Testing a 2-RDM bound against second-order perturbation theory: 6 electrons in 8 orbitals of Si₃²⁺ as a straight chain with spacing 2.50 Å

Si₃²⁺, as a straight chain with spacing 2.50 Å. We keep 6 electrons in 8 localized RHF/def2-SVP orbitals, and freeze the other 34. Filled in the mean field: 1 = s(Si1), 2 = s(Si3), 3 = σ(Si1–Si2–Si3). Empty: 4 = p(Si1), 5 = p(Si3), 6 = π*(Si1–Si2), 7 = p(Si2), 8 = σ*(Si1–Si2).

H = Σ h_pq E_pq + ½ Σ (pq|rs)(E_pq E_rs − δ_qr E_ps), where E_pq = a_p†a_q + b_p†b_q, and a and b annihilate up and down electrons. Our bounds are for this finite model, defined by these rounded integrals, with h_pq = h_qp, (pq|rs) = (qp|rs) = (rs|pq) and all others zero. Repulsion integrals under 3 were replaced by their mean field. All energies are in millihartree.
h11 = −1970, h22 = −1970, h33 = −2000, h44 = −1672, h55 = −1672, h66 = −1661, h77 = −1627, h88 = −1572, h12 = −27, h13 = −103, h18 = −81, h23 = 103, h28 = −8, h38 = −24, h45 = 7, h47 = −39, h57 = −39
(11|11) = 442, (11|22) = 98, (11|33) = 220, (11|44) = 383, (11|55) = 99, (11|66) = 349, (11|77) = 177, (11|88) = 335, (22|22) = 442, (22|33) = 220, (22|44) = 99, (22|55) = 383, (22|66) = 116, (22|77) = 177, (22|88) = 129, (33|33) = 339, (33|44) = 220, (33|55) = 220, (33|66) = 233, (33|77) = 299, (33|88) = 284, (44|44) = 379, (44|55) = 102, (44|66) = 310, (44|77) = 186, (44|88) = 307, (55|55) = 379, (55|66) = 118, (55|77) = 186, (55|88) = 131, (66|66) = 325, (66|77) = 210, (66|88) = 297, (77|77) = 384, (77|88) = 259, (88|88) = 345
(13|13) = 15, (14|14) = 81, (16|16) = 70, (18|18) = 53, (23|23) = 15, (25|25) = 81, (28|28) = 4, (34|34) = 8, (35|35) = 8, (36|36) = 7, (37|37) = 13, (38|38) = 54, (46|46) = 18, (48|48) = 17, (67|67) = 4, (68|68) = 18, (78|78) = 14
(11|13) = 7, (11|18) = −19, (11|23) = 9, (11|28) = 19, (11|38) = 73, (11|47) = −5, (22|13) = −9, (22|18) = 13, (22|23) = −7, (22|28) = −27, (22|38) = −36, (22|57) = −5, (33|12) = 8, (33|13) = 17, (33|18) = 42, (33|23) = −17, (33|28) = 6, (33|38) = −27, (44|13) = 18, (44|18) = 10, (44|23) = 8, (44|28) = 16, (44|38) = 60, (55|13) = −8, (55|18) = 13, (55|23) = −18, (55|28) = −20, (55|38) = −36, (66|13) = 14, (66|18) = 11, (66|23) = 4, (66|28) = 14, (66|38) = 40, (77|12) = 6, (77|13) = 10, (77|18) = 34, (77|23) = −10, (77|28) = 6, (77|38) = −52, (88|12) = 4, (88|13) = 21, (88|18) = 21, (88|23) = 5, (88|28) = 16, (88|38) = 28, (88|57) = −3
(12|18) = 5, (13|18) = 24, (13|23) = 4, (13|38) = 10, (14|17) = −4, (14|34) = 9, (14|37) = 5, (14|48) = 12, (16|36) = 6, (16|68) = 10, (18|47) = 3, (23|38) = 9, (25|27) = −4, (25|35) = −9, (25|37) = −5, (25|58) = −4, (28|38) = 6, (34|37) = 3, (34|48) = 10, (34|78) = −3, (35|37) = 3, (36|68) = 7, (37|48) = 3, (37|78) = −8

To see why a bound on the energy E of the lowest singlet is loose, we weaken the correlation. Let F = Σ ε_p n_p, where ε is the diagonal of the Fock matrix, and replace H by F + λ(H − F). Does the bound get the energy right to second order in λ, and which conditions make it do so? The variational 2-RDM (two-electron reduced density matrix) lower bound, or bootstrap, is a semidefinite program. Its unknowns are the one- and two-body moments (expectation values), and it minimizes ⟨H⟩ under conditions that the true state meets. The moments that it finds, the minimizer, need not be those of any state. They can be taken real, and averaged over spin rotations and the changes of orbitals' signs that leave H unchanged. We start with the sum rules ⟨N⟩ = 6, ⟨E_pq N⟩ = 6⟨E_pq⟩ and ⟨S²⟩ = 0, and with ⟨O†O⟩ ≥ 0 for every O that removes two electrons (the P condition), adds two (Q) or moves one (G). At each step we try further conditions, shortlist them by their results, and from that list keep the cheapest that gains at least two thirds as much as the best, as λ → 0 when we aim at weak coupling and otherwise at λ = 1.

For orbital 1, say, α1 = a1†a1, β1 = b1†b1, α1′ = 1 − α1, n1 = E11, m1 = 2 − n1, S1 is its spin, and z1, s1 and d1 project on zero, single and double occupation. A configuration lists the number of electrons in each orbital. The upper bound comes from a trial state, here the lowest singlet eigenvector, at −8602.175. Its main configurations, with their weights rounded down, are 22200000 94.1%, 20202000 2.0%, 02220000 1.8%, 02200200 1.0%, 22000002 0.37%, 02200002 0.22%. Numbers are computed in floating point unless they are called proved. Proved bounds are rounded outwards. Unproved energies and gains can be off by 1 in their last digit, as we round them so that they add up. Working uses the printed numbers, an expectation value given without working uses the unrounded moments, and a 0 may be a small number rounded.

The ε_p = h_pp + Σ_i [2(pp|ii) − (pi|pi)], summed over filled i, are −907, −907, −811, −357, −357, −342, −334 and −187. The mean-field determinant has ⟨H⟩ = −8565.
Second-order perturbation theory lowers the energy by λ² times the sum over excitations of a squared matrix element divided by the rise in F. That is 81²/1100 ≈ 5.96 for 11→44, 81²/1100 ≈ 5.96 for 22→55, 70²/1130 ≈ 4.34 for 11→66, 54²/1248 ≈ 2.34 for 33→88, 53²/1440 ≈ 1.95 for 11→88, 13²/954 ≈ 0.18 for 33→77, 2·9²/1004 ≈ 0.16 for 13→44, 2·9²/1004 ≈ 0.16 for 23→55 and 0.62 for the rest, which add up to 21.67.

At λ = 1, ½ and ¼, the lowest singlet's energy less the determinant's, divided by λ², is −37.175, −27.101 and −24.053. The gaps that P, Q and G leave, divided by λ², are 3.552, 0.664 and 0.288. Their limit as λ → 0 comes from another semidefinite program, for the first- and second-order changes in the moments, and is 0.118. It isn't zero, so P, Q and G get even the second-order energy wrong.

Step 1. We aim at weak coupling, and look at λ = ¼, with the lowest eigenvector there as the trial state. We show a few of the moments, rounded, in units of 10⁻⁶. We mostly pick ones that differ a lot from the trial state's, or that a test below depends on.
moment | meaning | trial state | minimizer
m1m3 | holes in s(Si1) times holes in σ(Si1–Si2–Si3) | 20 | 473
m1n5 | holes in s(Si1) times electrons in p(Si3) | 2 | 278
m2n5 | holes in s(Si3) times electrons in p(Si3) | 1775 | 1790
m3n5 | holes in σ(Si1–Si2–Si3) times electrons in p(Si3) | 46 | 249
n5n8 | electrons in p(Si3) times electrons in σ*(Si1–Si2) | 0 | 241
E43² | a pair from σ(Si1–Si2–Si3) to p(Si1) | −4148 | −7296
E83² | a pair from σ(Si1–Si2–Si3) to σ*(Si1–Si2) | −23301 | −24136
Against the trial state, the minimizer changes the terms of H that move no electrons by +0.024. Among the others, it saves most on moving a pair from σ(Si1–Si2–Si3) to σ*(Si1–Si2) (−0.011), then a pair from σ(Si1–Si2–Si3) to p(Si1) (−0.006), then a pair from s(Si1) to π*(Si1–Si2) (−0.006).
With K = n4 + n5 + n6 + n7 + n8 electrons excited, ⟨K(K − 1)⟩/⟨K⟩ would be 1 for double excitations alone. It is 1.00 in the trial state and 1.53 in the minimizer, whose excitations come in larger bunches.

To leading order, a double excitation's probability is the square of its amplitude, the moment that moves two electrons from given filled to given empty spin orbitals. So the sum of those squares, divided by half the number of excited electrons, should be at most 1 to that order. It is 0.999 in the trial state and 1.010 in the minimizer, which gets more amplitude than it pays for in excited electrons.

To find the numbered tests, we scan thousands of simple inequalities at the minimizer, and pick a few that it breaks, favouring short ones with a large estimated gain.

Erdahl's T2 condition is ⟨O†O + OO†⟩ ≥ 0 for any sum O of products of a creator followed by two annihilators. The three-body terms cancel.
(1) This tests the amplitude for moving a pair from p(Si3) to σ*(Si1–Si2) with the T2 operators u = E85a2, v = E58a2 and w = E85a3, writing (u,v) for ⟨u†v + vu†⟩.
(u,u) = ⟨n5 − ½ m2n5 + ½ m2n8 − ½ n5n8 − 2 S5·S8⟩ = 919 − ½(1790) + ½(113) − ½(241) − 2(0) = −40, which is already impossible
(v,v) = ⟨n8 + ½ m2n5 − ½ m2n8 − ½ n5n8 − 2 S5·S8⟩ = 492 + ½(1790) − ½(113) − ½(241) − 2(0) = 1210
(w,w) = ⟨n5 − ½ m3n5 + ½ m3n8 − ½ n5n8 − 2 S5·S8⟩ = 919 − ½(249) + ½(724) − ½(241) − 2(0) = 1036
(u,v) = ⟨E85²⟩ = 106
(u,w) = ⟨½ E32n5 − ½ E32n8⟩ = ½(177) − ½(2) = 87.5
(v,w) = 0
For O = 12u − v − w, (O,O) = 144(−40) + 1210 + 1036 − 24(106) − 24(87.5) + 2(0) = −8158, which is impossible. The trial state gives 1876.

(2) An odd number of electrons in s(Si3), σ(Si1–Si2–Si3) and p(Si3) leaves a net spin. With Y = m2 + m3 − n5 − 1 and T = S2 + S3 + S5, Y + 2Tz is odd, so its square is at least 1, and averaging over rotations gives 3Y² + 4T² ≥ 3.
⟨Y²⟩ = ⟨1 − m2 − m3 + 3 n5 + 2 z2 + 2 z3 + 2 d5 + 2 m2m3 − 2 m2n5 − 2 m3n5⟩ = 1000000 − 904 − 424 + 3(919) + 2(440) + 2(199) + 2(457) + 2(127) − 2(1790) − 2(249) = 999797
⟨T²⟩ = ⟨¾ s2 + ¾ s3 + ¾ s5 + 2 S2·S3 + 2 S2·S5 + 2 S3·S5⟩ = ¾(23) + ¾(26) + ¾(5) + 2(−2) + 2(−4) + 2(−2) = 24.5
⟨3Y² + 4T² − 3⟩ = 3(999797) + 4(24.5) − 3000000 = −511, which is impossible. The trial state gives 0.2.

T1 is like T2, but for products of three annihilators. T2′ extends T2 by letting each of its two squares add its own single annihilators, on any of the same orbitals, to O. Braces limit O to some orbitals. Three sets in braces give the orbitals for each of O's three factors. Doublet or quartet limits O to that spin.
A condition's cost is its number of Lagrange multipliers: one for an equation or inequality, and r(r + 1)/2 for each spin block with r rows, which makes 6304 for P, Q and G.
Several candidates are chosen in advance, with each factor on all the filled or all the empty orbitals. They include two blocks of T2′ that we already expect, together, to get the second order right. To search for good orbitals for another condition, we estimate the gains of many choices at the λ that we look at, solve with up to three of the most promising, and list the best at that λ. Other candidates may just take the orbitals of a numbered test. In all we solve with 13 conditions, and list 12.
condition | cost | gap/λ² at 1 | at ½ | at ¼ | as λ → 0
(2) for every choice of orbitals | 56 | 3.542 | 0.596 | 0.263 | 0.118
T2′ on {3,6,8}†{6,8}{3,6,8} | 510 | 3.403 | 0.552 | 0.242 | 0.118
T1 on {1,2,3}{1,2,3}{4,5,6,7,8} | 1155 | 3.337 | 0.550 | 0.239 | 0.094
quartet T1 | 1596 | 3.176 | 0.525 | 0.243 | 0.117
T2′ on {4,5,6,7,8}†{1,2,3}{1,2,3} | 2011 | 3.538 | 0.643 | 0.230 | 0.020
T2 on {1,3,6,8}†{1,6,8}{1,3,6,8} | 2130 | 2.963 | 0.489 | 0.225 | 0.118
T2 on {2,3,5,8} | 2380 | 3.328 | 0.537 | 0.250 | 0.111
T1 on {1,3,4,6,7,8} | 2695 | 3.035 | 0.391 | 0.150 | 0.059
T1 on {1,2,3}{4,5,6,7,8}{4,5,6,7,8} | 3315 | 3.412 | 0.579 | 0.259 | 0.113
T2 on {1,2,3}†{4,5,6,7,8}{4,5,6,7,8} | 3315 | 3.552 | 0.664 | 0.288 | 0.118
T2′ on {1,2,3}†{4,5,6,7,8}{4,5,6,7,8} | 4651 | 3.149 | 0.559 | 0.207 | 0.000
T2′ on {1,2,3}†{4,5,6,7,8}{4,5,6,7,8} plus T2′ on {4,5,6,7,8}†{1,2,3}{1,2,3} | 6662 | 3.140 | 0.549 | 0.201 | 0.000
The cheapest that gets the second order right, to these digits, is T2′ on {1,2,3}†{4,5,6,7,8}{4,5,6,7,8}. We keep T2′ on {4,5,6,7,8}†{1,2,3}{1,2,3}.

Step 2. We aim at full strength, and look at λ = 1. The unit is now 10⁻⁴.
moment | meaning | trial state | minimizer
m3 | holes in σ(Si1–Si2–Si3) | 132 | 343
z1 | s(Si1) empty | 314 | 358
m1m3 | holes in s(Si1) times holes in σ(Si1–Si2–Si3) | 17 | 333
m1n8 | holes in s(Si1) times electrons in σ*(Si1–Si2) | 107 | 319
E83² | a pair from σ(Si1–Si2–Si3) to σ*(Si1–Si2) | −1257 | −1596
Against the trial state, the minimizer changes the terms of H that move no electrons by +9.44. Among the others, it saves most on moving a pair from σ(Si1–Si2–Si3) to σ*(Si1–Si2) (−1.83), then an electron from s(Si3) to σ(Si1–Si2–Si3) (−1.72), then a pair from s(Si1) to σ*(Si1–Si2) (−1.53).
⟨K(K − 1)⟩/⟨K⟩ is 1.63, against 1.07 in the trial state.

(3) This tests the amplitude for moving an electron from s(Si1) to σ*(Si1–Si2) with the T2 operators u = b1†a1a3, v = b1†a3a8 and w = b3†a1a8.
(u,u) = ⟨α1β1′α3 + α1′β1α3′⟩ = ⟨½ m1 − z1 + ⅔ S1·S3⟩ = ½(752) − 358 + ⅔(−8) ≈ 12.7
(v,v) = ⟨β1′α3α8 + β1α3′α8′⟩ = ⟨½ m3 − ¼ m1m3 + ¼ m1n8 − ¼ m3n8 + ⅓ S1·S3 + ⅓ S1·S8 + ⅓ S3·S8⟩ = ½(343) − ¼(333) + ¼(319) − ¼(404) + ⅓(−8) + ⅓(−1) + ⅓(−1) ≈ 64
(w,w) = ⟨α1β3′α8 + α1′β3α8′⟩ = ⟨½ m1 − ¼ m1m3 − ¼ m1n8 + ¼ m3n8 + ⅓ S1·S3 + ⅓ S1·S8 + ⅓ S3·S8⟩ = ½(752) − ¼(333) − ¼(319) + ¼(404) + ⅓(−8) + ⅓(−1) + ⅓(−1) ≈ 311
(u,v) = ⟨−a8†a1β1′ + a8†a1α3′⟩ = ⟨−½ E81m1 + ⅙ E81m3 + ⅙ E83E31⟩ = −½(−34) + ⅙(60) + ⅙(52) ≈ 36
(u,w) = ⟨−a8†b1†b3a3⟩ = ⟨−½ E13E83⟩ = −½(−55) = 27.5
(v,w) = ⟨−a3†b3†b1a1⟩ = ⟨−½ E31²⟩ = −½(182) = −91
For O = 5u − 3v − w, (O,O) = 25(12.7) + 9(64) + 311 − 30(36) − 10(27.5) + 6(−91) = −696.5, which is impossible. The trial state gives 388.

(4) An odd number of electrons in s(Si1), p(Si1), π*(Si1–Si2) and σ*(Si1–Si2) leaves a net spin. With Y = m1 − n4 − n6 − n8 + 1 and T = S1 − S4 − S6 + S8, Y + 2Tz is odd, so 3Y² + 4T² ≥ 3.
⟨Y²⟩ = ⟨1 + 3 m1 − n4 − n6 − n8 + 2 z1 + 2 d4 + 2 d6 + 2 d8 − 2 m1n4 − 2 m1n6 − 2 m1n8 + 2 n4n6 + 2 n4n8 + 2 n6n8⟩ = 10000 + 3(752) − 496 − 254 − 217 + 2(358) + 2(216) + 2(127) + 2(107) − 2(908) − 2(503) − 2(319) + 2(30) + 2(92) + 2(75) = 9839
⟨T²⟩ = ⟨¾ s1 + ¾ s4 + ¾ s6 + ¾ s8 − 2 S1·S4 − 2 S1·S6 + 2 S1·S8 + 2 S4·S6 − 2 S4·S8 − 2 S6·S8⟩ = ¾(36) + ¾(65) + ¾(1) + ¾(3) − 2(11) − 2(0) + 2(−1) + 2(0) − 2(1) − 2(0) ≈ 53
⟨3Y² + 4T² − 3⟩ = 3(9839) + 4(53) − 30000 = −271, which is impossible. The trial state gives 39.

We can ask that a few orbitals have a positive reduced density matrix, with only the electron numbers and spins that the other orbitals can complete. Its higher moments are new unknowns, shared with any other condition on those orbitals.
We solve with 11 conditions, and list 8.
condition | cost | gap/λ² at 1 | at ½ | at ¼ | as λ → 0
T2 on {1,3}†{1,8}{3,8} | 126 | 3.276 | 0.615 | 0.226 | 0.019
density matrix of {1,4,6,8} | 902 | 2.603 | 0.354 | 0.112 | 0.008
T2 on {1,3,4,8}†{3,8}{1,3,4,7} | 2236 | 2.840 | 0.477 | 0.172 | 0.019
quartet T2 on {1,3,4,6,7,8} | 4095 | 2.516 | 0.372 | 0.126 | 0.010
T2′ on {1,2,3}†{4,5,6,7,8}{4,5,6,7,8} | 4651 | 3.140 | 0.549 | 0.201 | 0.000
T2 on {1,2,3}†{1,2,3}{4,5,6,7,8} | 5130 | 3.354 | 0.598 | 0.212 | 0.014
T1 on {1,2,3,4,5,7,8} | 6958 | 2.439 | 0.351 | 0.129 | 0.018
T2 on {4,5,6,7,8}†{1,2,3}{4,5,6,7,8} | 14175 | 3.189 | 0.451 | 0.156 | 0.015
The cheapest that gets the second order right, to these digits, is T2′ on {1,2,3}†{4,5,6,7,8}{4,5,6,7,8}. We keep the density matrix of {1,4,6,8}.

Step 3. We aim at full strength, and look at λ = 1.
moment | meaning | trial state | minimizer
m3 | holes in σ(Si1–Si2–Si3) | 132 | 320
z3 | σ(Si1–Si2–Si3) empty | 58 | 130
m1n5 | holes in s(Si1) times electrons in p(Si3) | 28 | 288
m3n5 | holes in σ(Si1–Si2–Si3) times electrons in p(Si3) | 22 | 195
E31 | an electron from s(Si1) to σ(Si1–Si2–Si3) | 56 | 162
Against the trial state, the minimizer changes the terms of H that move no electrons by +9.10. Among the others, it saves most on moving an electron from s(Si1) to σ(Si1–Si2–Si3) (−2.01), then an electron from σ(Si1–Si2–Si3) to σ*(Si1–Si2) (−1.76), then an electron from s(Si3) to σ(Si1–Si2–Si3) (−1.52).
⟨K(K − 1)⟩/⟨K⟩ is 1.62, against 1.07 in the trial state.

(5) This tests the amplitude for moving an electron from s(Si1) to σ(Si1–Si2–Si3) with the T1 operators u = a1a2a5 and v = a2a3a5.
(u,u) = ⟨α1α2α5 + α1′α2′α5′⟩ = ⟨½ n5 + ¼ m1m2 − ¼ m1n5 − ¼ m2n5 + ⅓ S1·S2 + ⅓ S1·S5 + ⅓ S2·S5⟩ = ½(525) + ¼(217) − ¼(288) − ¼(901) + ⅓(−12) + ⅓(−9) + ⅓(6) = 14.5
(v,v) = ⟨α2α3α5 + α2′α3′α5′⟩ = ⟨½ n5 + ¼ m2m3 − ¼ m2n5 − ¼ m3n5 + ⅓ S2·S3 + ⅓ S2·S5 + ⅓ S3·S5⟩ = ½(525) + ¼(84) − ¼(901) − ¼(195) + ⅓(−15) + ⅓(6) + ⅓(−11) ≈ 2.8
(u,v) = ⟨a3†a1α2′ − a3†a1α5⟩ = ⟨⅙ E31m2 − ⅙ E31n5 + ⅙ E32E21 + ⅙ E51E35⟩ = ⅙(9) − ⅙(77) + ⅙(−44) + ⅙(−73) ≈ −31
For O = u + v, (O,O) = 14.5 + 2.8 + 2(−31) ≈ −45, which is impossible. The trial state gives 2.2.

(6) This tests the amplitude for moving an electron from s(Si1) to σ(Si1–Si2–Si3) with the T2 operators u = b1†a1a3, v = b3†a1a3 and w = b1†a3a8.
(u,u) = ⟨α1β1′α3 + α1′β1α3′⟩ = ⟨½ m1 − z1 + ⅔ S1·S3⟩ = ½(734) − 342 + ⅔(−12) = 17
(v,v) = ⟨α1α3β3′ + α1′α3′β3⟩ = ⟨½ m3 − z3 + ⅔ S1·S3⟩ = ½(320) − 130 + ⅔(−12) = 22
(w,w) = ⟨β1′α3α8 + β1α3′α8′⟩ = ⟨½ m3 − ¼ m1m3 + ¼ m1n8 − ¼ m3n8 + ⅓ S1·S3 + ⅓ S1·S8 + ⅓ S3·S8⟩ = ½(320) − ¼(250) + ¼(230) − ¼(370) + ⅓(−12) + ⅓(−2) + ⅓(−2) ≈ 57
(u,v) = ⟨−b3†b1 + b3†b1α1′ + b3†b1α3′⟩ = ⟨−½ E31 + ½ m3E31 + ½ E31m1⟩ = −½(162) + ½(26) + ½(77) = −29.5
(u,w) = ⟨−a8†a1β1′ + a8†a1α3′⟩ = ⟨−½ E81m1 + ⅙ E81m3 + ⅙ E83E31⟩ = −½(−13) + ⅙(50) + ⅙(68) ≈ 26.2
(v,w) = ⟨a8†b3†b1a1⟩ = ⟨½ E31E81⟩ = ½(0) = 0
For O = 3u + 2v − w, (O,O) = 9(17) + 4(22) + 57 + 12(−29.5) − 6(26.2) − 4(0) ≈ −213, which is impossible. The trial state gives 44.

condition | cost | gap/λ² at 1 | at ½ | at ¼ | as λ → 0
density matrix of {1,3,8} | 105 | 1.530 | 0.230 | 0.078 | 0.008
T1 on {1,2,3,5} | 220 | 2.321 | 0.278 | 0.087 | 0.008
T1 on {1,2,3}{4,5,6,7,8}{4,5,6,7,8} | 3315 | 2.459 | 0.304 | 0.101 | 0.008
quartet T2 on {1,3,4,6,8}†{1,3,7,8}{2,3,4,6,7,8} | 4095 | 1.708 | 0.173 | 0.056 | 0.007
T2 on {1,2,3}†{1,2,3}{4,5,6,7,8} | 5130 | 2.458 | 0.320 | 0.101 | 0.008
T2 on {4,5,6,7,8}†{1,2,3}{4,5,6,7,8} | 14175 | 2.340 | 0.297 | 0.090 | 0.008
T2 on {1,2,3,5,8}†{1,2,3,8}{1,3,5,7,8} | 14575 | 1.504 | 0.153 | 0.052 | 0.006
all of T1 | 15792 | 1.251 | 0.092 | 0.029 | 0.005
We keep the density matrix of {1,3,8}.

Step 4. We aim at full strength, and look at λ = 1.
moment | meaning | trial state | minimizer
m3 | holes in σ(Si1–Si2–Si3) | 132 | 249
z3 | σ(Si1–Si2–Si3) empty | 58 | 103
m1n5 | holes in s(Si1) times electrons in p(Si3) | 28 | 232
E31 | an electron from s(Si1) to σ(Si1–Si2–Si3) | 56 | 119
E32 | an electron from s(Si3) to σ(Si1–Si2–Si3) | −46 | −109
Against the trial state, the minimizer changes the terms of H that move no electrons by +5.61. Among the others, it saves most on moving an electron from s(Si1) to σ(Si1–Si2–Si3) (−1.26), then an electron from s(Si3) to σ(Si1–Si2–Si3) (−1.21), then a pair from σ(Si1–Si2–Si3) to σ*(Si1–Si2) (−0.56).
⟨K(K − 1)⟩/⟨K⟩ is 1.46, against 1.07 in the trial state.

(7) This tests the amplitude for moving an electron from s(Si3) to σ(Si1–Si2–Si3) with the T2 operators u = b2†a2a3, v = b3†a2a3 and w = b2†a1a2.
(u,u) = ⟨α2β2′α3 + α2′β2α3′⟩ = ⟨½ m2 − z2 + ⅔ S2·S3⟩ = ½(465) − 213 + ⅔(−14) ≈ 10.2
(v,v) = ⟨α2α3β3′ + α2′α3′β3⟩ = ⟨½ m3 − z3 + ⅔ S2·S3⟩ = ½(249) − 103 + ⅔(−14) ≈ 12.2
(w,w) = ⟨α1α2β2′ + α1′α2′β2⟩ = ⟨½ m2 − z2 + ⅔ S1·S2⟩ = ½(465) − 213 + ⅔(−12) = 11.5
(u,v) = ⟨−b3†b2 + b3†b2α2′ + b3†b2α3′⟩ = ⟨−½ E32 + ½ m3E32 + ½ E32m2⟩ = −½(−109) + ½(−45) + ½(−28) = 18
(u,w) = ⟨a3†a1α2′ − a3†a1β2′⟩ = ⟨−⅙ E31m2 + ⅓ E32E21⟩ = −⅙(8) + ⅓(−35) = −13
(v,w) = ⟨a3†b2†b3a1⟩ = ⟨−⅙ E21m3 + ⅓ E23E31⟩ = −⅙(64) + ⅓(6) ≈ −8.7
For O = 3u − 2v + w, (O,O) = 9(10.2) + 4(12.2) + 11.5 − 12(18) + 6(−13) − 4(−8.7) ≈ −107, which is impossible. The trial state gives 37.

condition | cost | gap/λ² at 1 | at ½ | at ¼ | as λ → 0
T2 on {2,3}†{2}{1,3} | 46 | 1.508 | 0.228 | 0.077 | 0.008
T1 on {1,2,3}{1,2,3}{4,5,6,7,8} | 1155 | 1.354 | 0.179 | 0.061 | 0.008
T2′ on {1,2,3}†{4,5,6,7,8}{4,5,6,7,8} | 4651 | 1.194 | 0.156 | 0.057 | 0.000
T2 on {1,2,3}†{1,2,3}{4,5,6,7,8} | 5130 | 1.402 | 0.203 | 0.069 | 0.008
quartet T2 on {1,2,3,4,8}†{1,3,4,5,6,7,8}{2,3,4,5,6,7,8} | 9870 | 1.096 | 0.128 | 0.040 | 0.006
all of T1 | 15792 | 0.744 | 0.082 | 0.026 | 0.005
quartet T2 | 25200 | 0.952 | 0.079 | 0.022 | 0.004
The cheapest that gets the second order right, to these digits, is T2′ on {1,2,3}†{4,5,6,7,8}{4,5,6,7,8}. We keep all of T1.

At λ = 1 the gap is now 0.744, and the error in the second-order energy has gone from 0.118 to 0.005. Leaving out each addition in turn would lose 0.005, 0.387, 0.507 and 0.786 at λ = 1. For comparison, P, Q and G would leave 1.815 with all of T1 at a cost of 15792, or 0.033 with all of T2′ at a cost of 164856.

For the conditions that we kept, the Lagrange multipliers write H as a constant plus terms with nonnegative expectation values (a sum-of-squares certificate, too long to print). Rounding them and the trial state, checking in exact arithmetic and rounding the result outwards proves −8602.919 ≤ E ≤ −8602.174.
Evaluating the certificate in the trial state shows where the remaining gap is, rounded so as to add up: 0.081 in P, 0.014 in Q, 0.243 in G, 0.007 in T2′ on {4,5,6,7,8}†{1,2,3}{1,2,3}, 0.055 in the density matrix of {1,4,6,8}, 0.144 in the density matrix of {1,3,8} and 0.200 in all of T1.